Ground-state conditions on ⟨ZZ⟩ for the transverse-field Ising ferromagnet on the pendant-spin hyperhoneycomb lattice, J = (−1, −1, −1), h = 0.8

Spins 1/2 with Pauli matrices X, Y, Z sit on the infinite hyperhoneycomb lattice with one extra site hanging from every site. Its 3D cell has eight sites (A1 to A4, B1 to B4), and A2(0,1,0) is A2 shifted by (0,1,0) cells. Each cell's ten bonds form three symmetry classes:
class 1, J₁ = −1: A1–A3, A2–A4 (making dimers)
class 2, J₂ = −1: A1–A2, A1–A2(0,1,0), A3–A4(0,0,1), A3–A4(−1,0,1) (making chains)
class 3, J₃ = −1: A1–B1, A2–B3, A3–B4, A4–B2 (to the pendant sites, making dimers)
H = Σ J ZᵢZⱼ − h Σ Xᵢ counts each bond once, with h = 0.8. Bound z₁, the mean of ⟨ZZ⟩ over the class-1 bonds, from both sides, for every periodic state that has the least energy per site, e.

Bounds and ranges are rounded outwards (lower ends down, upper ends up). Widths and percentages come from the printed numbers.

Let z₁, z₂, z₃ be the means of ⟨ZZ⟩ over each class and x(A), x(B) those of ⟨X⟩ over each letter's sites. Then e = −0.25 z₁ − 0.5 z₂ − 0.5 z₃ − 0.4 x(A) − 0.4 x(B). A ground state is stationary, ⟨[H, O]⟩ = 0 for any local O. It is also stable, ⟨P†[H, P]⟩ ≥ 0, as no local operator P can lower its energy (Bratteli–Kishimoto–Robinson). Both conditions are linear in the state, so they survive averaging over symmetries.

Call A1 site 0 and its neighbours A3, A2, A2(0,1,0), B1 sites 1 to 4. Then
  [H, Z₀]/2i = 0.8 Y₀
  [H, Y₀]/2i = −0.8 Z₀ + X₀Z₁ + X₀Z₂ + X₀Z₃ + X₀Z₄
For P = aZ₀ + ibY₀, stability reads a²(0.8 x(A)) + 2ab(0.8) + b²(0.8 x(A) + z₁ + 2z₂ + z₃) ≥ 0 for all real a and b. So x(A) > 0 and, since |⟨ZZ⟩| ≤ 1, the determinant gives 0.8 x(A)² + 4x(A) ≥ 0.8. That alone proves x(A) ≥ 0.192.
Stationarity of Y₀Z₁, with equivalent strings merged, is
  x(A) + 0.8 ⟨Y₀Y₁⟩ − 0.8 z₁ + 2⟨X₀Z₁Z₂⟩ + ⟨X₀Z₁Z₄⟩ = 0.

Any state bounds e from above. These repeat a unit along the given cell vectors, perhaps with commuting or disjoint gates on top, so that interval arithmetic can evaluate them on the infinite lattice.
optimized unit | repeated by | e ≤
eight unentangled spins | (1,0,0) (0,1,0) (0,0,1) | −1.4325
eight spins with 10 commuting gates exp(−iθSᶻSᶻ), one a bond, in local axes | (1,0,0) (0,1,0) (0,0,1) | −1.4340
one 16-site cluster | (1,1,0) (1,0,−1) (1,−1,0) | −1.4339
one 16-site cluster joined by three 4-site gates | (1,0,0) (0,2,0) (0,1,−1) | −1.4340

The matrix ⟨P†Q⟩ over any list of operators is positive semidefinite in every state. A ground state averaged over symmetries keeps its energy, so entries can be equated under translations and 16 point operations, and many vanish or coincide by spin symmetries and time reversal. Optimizing over the remaining entries, or moments, is a semidefinite program, whose dual certificate is verified in interval arithmetic. Lists are centred on A1 and B1, with 1 included, and reach is the sum of an operator's sites' distances from the centre, in bonds. This positivity uses X, Y, Z to reach 2 (42+15); H's own bond strings to reach 3 (13+4); other Pauli strings on bonds to reach 1 (32+8); products of spins two steps apart to reach 2 (135+27). Stability uses X, Y, Z to reach 2 (42+15); bond strings to reach 1 (36+9). The equations come from those short products O of two listed operators whose commutator needs no new moment. Each row minimizes and maximizes z₁, and also e where no trial energy is assumed.
row | constraints | moments | equations | z₁ | width, of the possible 2 | e | seconds for z₁
1 | positivity, and e at most the unentangled state's | 1006 | 0 | 0.923 to 0.969 | 2.3% | ≥ −1.4346 | 2
2 | positivity, and e at most the best trial state's | 1006 | 0 | 0.936 to 0.960 | 1.2% | ≥ −1.4346 | 2
3 | positivity and stationarity, with no trial state | 1006 | 76 | −1.000 to 1.000 | 100% | −1.4345 to 1.4345 | 1
4 | row 3, and stability for P on one site | 1006 | 76 | −0.745 to 0.954 | 85% | −1.4345 to −0.8554 | 2
5 | row 3, and stability for sums of one-site operators | 1083 | 105 | −0.576 to 0.952 | 76% | −1.4345 to −0.9913 | 3
6 | row 5, with bond strings in those sums | 1233 | 159 | −0.290 to 0.951 | 62% | −1.4345 to −1.0648 | 4
7 | row 6 without stationarity | 1233 | 0 | −0.387 to 0.951 | 67% | −1.4346 to −1.0458 | 3
8 | row 6, and e at most the best trial state's | 1233 | 159 | 0.946 to 0.951 | 0.25% | ≥ −1.4345 | 4
9 | row 8 with longer lists | 3226 | 410 | 0.948 to 0.951 | 0.15% | ≥ −1.4343 | 50

Row 9 takes X, Y, Z to reach 3 (96+42); three-spin products to reach 2 (162+0) for positivity and X, Y, Z to reach 3 (96+42) for stability. The trial energy alone (row 2) leaves a window of 0.024, stability and stationarity alone (row 6) leave 1.241, and together (row 8) they leave 0.005. With no wavefunction at all, the conditions prove e ≤ −1.0648, which is weaker than even the unentangled state.

The rows' certificates aren't printed. Row 9 gives the best lower bound on e, and a trial state the best upper one. So −1.4343 ≤ e ≤ −1.4340. Quantum Monte Carlo on 1152 sites at temperature 1/10 gives an uncertified −1.4341 ± 0.0003.
The result is 0.948 ≤ z₁ ≤ 0.951, from row 9. The unentangled state has 0.955, which is ruled out, and the best trial state has 0.951. Row 8 also bounds other symmetry-averaged means:
mean | proved range
z₂ | 0.946 to 0.951
z₃ | 0.753 to 0.757
x(A) | 0.219 to 0.227
ZZ on A1–B3 (2 steps apart) | 0.745 to 0.751
ZZ on A1–B4 (2 steps apart) | 0.745 to 0.751
ZZ on A1–A3(1,0,0) (3 steps apart) | 0.942 to 0.953

At other fields, row 6 needs no trial state to give:
h | z₁ | e | width of e's range, relative to its lower end
0.2 | −0.989 to 0.998 | −1.2625 to −0.7057 | 44%
0.4 | −0.920 to 0.990 | −1.2989 to −0.7761 | 40%
0.6 | −0.614 to 0.975 | −1.3571 to −0.9021 | 34%
1 | −0.070 to 0.918 | −1.5286 to −1.2391 | 19%
1.2 | 0.074 to 0.875 | −1.6377 to −1.4174 | 13%
1.6 | 0.212 to 0.752 | −1.8958 to −1.7814 | 6.0%